Positive kernels for the spin-1 chain with Heisenberg couplings (1/r)(3/4)^(r − 1)

Each site n ∈ ℤ has a spin Sₙ of length 1 (ħ = 1), and

H = Σₙ Σᵣ J(r) Sₙ·Sₙ₊ᵣ,

with J(r) = (1/r)(3/4)^(r − 1) for every r ≥ 1. Bound the ground-state energy per site, e, with no cut-off on the range.

Bounds are rounded outwards (lower ones down, upper ones up), and each term of a lower bound, such as the self-energy, is rounded down. Gaps and percentages come from the printed numbers.

For a block of ℓ adjacent spins with total spin T, let Q(ℓ) = T² ≥ 0. Summed over positions, it holds each pair at distance r < ℓ with weight 2(ℓ − r), and each Sₙ² with weight ℓ. Since J = 1, 3/8, 3/16, 27/256, 81/1280, 81/2048, … is convex, the numbers a(ℓ) = [J(ℓ − 1) − 2J(ℓ) + J(ℓ + 1)]/2 are positive: a(4) = 51/2560, a(5) ≈ 0.00923, a(6) ≈ 0.00480, a(7) ≈ 0.00269, …. Per site, the sum of a(ℓ)Q(ℓ) over ℓ ≥ 4 is ½G(0) Sₙ² + Σᵣ G(r) Sₙ·Sₙ₊ᵣ, where G equals J for r ≥ 3 and continues inwards along a straight line, G(2) = 69/256, G(1) = 45/128 and G(0) = 111/256. G is called a positive kernel because this operator is nonnegative.

Taking that operator out of H leaves J − G = 83/128 at r = 1 and 27/256 at r = 2, and the self-energy −(111/512) Sₙ² = −111/256. Apart from that constant, this is the sum of the translates of

K = (83/256) (S₁·S₂ + S₂·S₃) + (27/256) S₁·S₃,

and so at least K's lowest level per site. The sectors of K begin at −193/256 ≈ −0.754 for total spin 0 (1 multiplet), −111/128 ≈ −0.8672 for 1 (3), −0.21875 for 2 (2) and 193/256 ≈ 0.754 for 3 (1). So e ≥ −0.8672 − 0.4336 = −1.3008.

A matrix-product state of bond dimension 24, with blocks of over 49 spins bounded piecewise by Cauchy–Schwarz, gives e ≤ −1.2059. It has ⟨Q(4)⟩ = 1.43, ⟨Q(5)⟩ = 1.62, ⟨Q(6)⟩ = 1.51, ⟨Q(7)⟩ = 1.58 and ⟨Q(12)⟩ = 1.55. Its Σ a(ℓ)⟨Q(ℓ)⟩ over 4 ≤ ℓ ≤ 49 is 0.062, which is 65% of the gap from −1.2059 down to −1.3008.

Using only blocks with ℓ ≥ 6 gives G(0), …, G(4) ≈ 0.18193, 0.1582, 0.1345, 0.1107, 0.0870, so J − G ≈ 0.8418, 0.2405, 0.0768, 0.0185. Sharing each remaining term unevenly among its copies on five spins gives

K = 0.14 S₁·S₂ + 0.2809 S₂·S₃ + 0.2809 S₃·S₄ + 0.14 S₄·S₅ + 0.06 S₁·S₃ + 0.1205 S₂·S₄ + 0.06 S₃·S₅ + 0.0384 S₁·S₄ + 0.0384 S₂·S₅ + 0.0185 S₁·S₅.

The lowest sectors of K begin at −1.031 for total spin 0, −1.05472 for 1, −0.824 for 2 and −0.505 for 3. So e ≥ −1.0548 − 0.1820 (self-energy) − 0.0003 (rounding of the couplings) = −1.2371.

Below, couplings that fit in a cluster are bounded by minimizing over density matrices with equal left and right marginals. The longer ones are each set to their least value, −2 J(r), or absorbed in a kernel that equals J at those distances. It is the straight line, or an optimized one that may hold any squares of weighted sums of 25 adjacent spins. A gap is the distance to −1.2059 as a fraction of |e| ≈ 1.2059.

spins | ΣJ beyond the cluster | bond by bond | gap | straight line | gap | optimized | gap | its time
3 | 0.47 | −2.322 | 93% | −1.3008 | 7.9% | −1.26801 | 5.2% | 0.05 s
4 | 0.29 | −1.979 | 64% | −1.3008 | 7.9% | −1.26801 | 5.2% | 0.08 s
5 | 0.18 | −1.633 | 35% | −1.237 | 2.6% | −1.225 | 1.6% | 0.1 s
6 | 0.12 | −1.511 | 25% | −1.237 | 2.6% | −1.225 | 1.6% | 0.3 s
7 | 0.078 | −1.390 | 15% | −1.218 | 1.0% | −1.2127 | 0.56% | 3 s

Altogether −1.2127 ≤ e ≤ −1.2059. The lower bound comes from the table's optimized entry for seven spins, by a separate certificate that is not printed. On seven spins the optimized kernel leaves a gap of 0.0068, 27 times smaller than the 0.1841 from bounding far bonds one by one. The kernels there, and the uncertified means of Sₙ·Sₙ₊ᵣ, are:

r | J | straight-line G | optimized G | mean with the optimized G | in the trial state
0 | – | 0.087 | 0.090 | – | –
1 | 1.0 | 0.078 | 0.086 | −1.407 | −1.390
2 | 0.38 | 0.069 | 0.079 | 0.706 | 0.637
3 | 0.19 | 0.060 | 0.070 | −0.527 | −0.386
4 | 0.11 | 0.052 | 0.059 | 0.455 | 0.233
5 | 0.063 | 0.043 | 0.047 | −0.527 | −0.151
6 | 0.040 | 0.034 | 0.036 | 0.706 | 0.098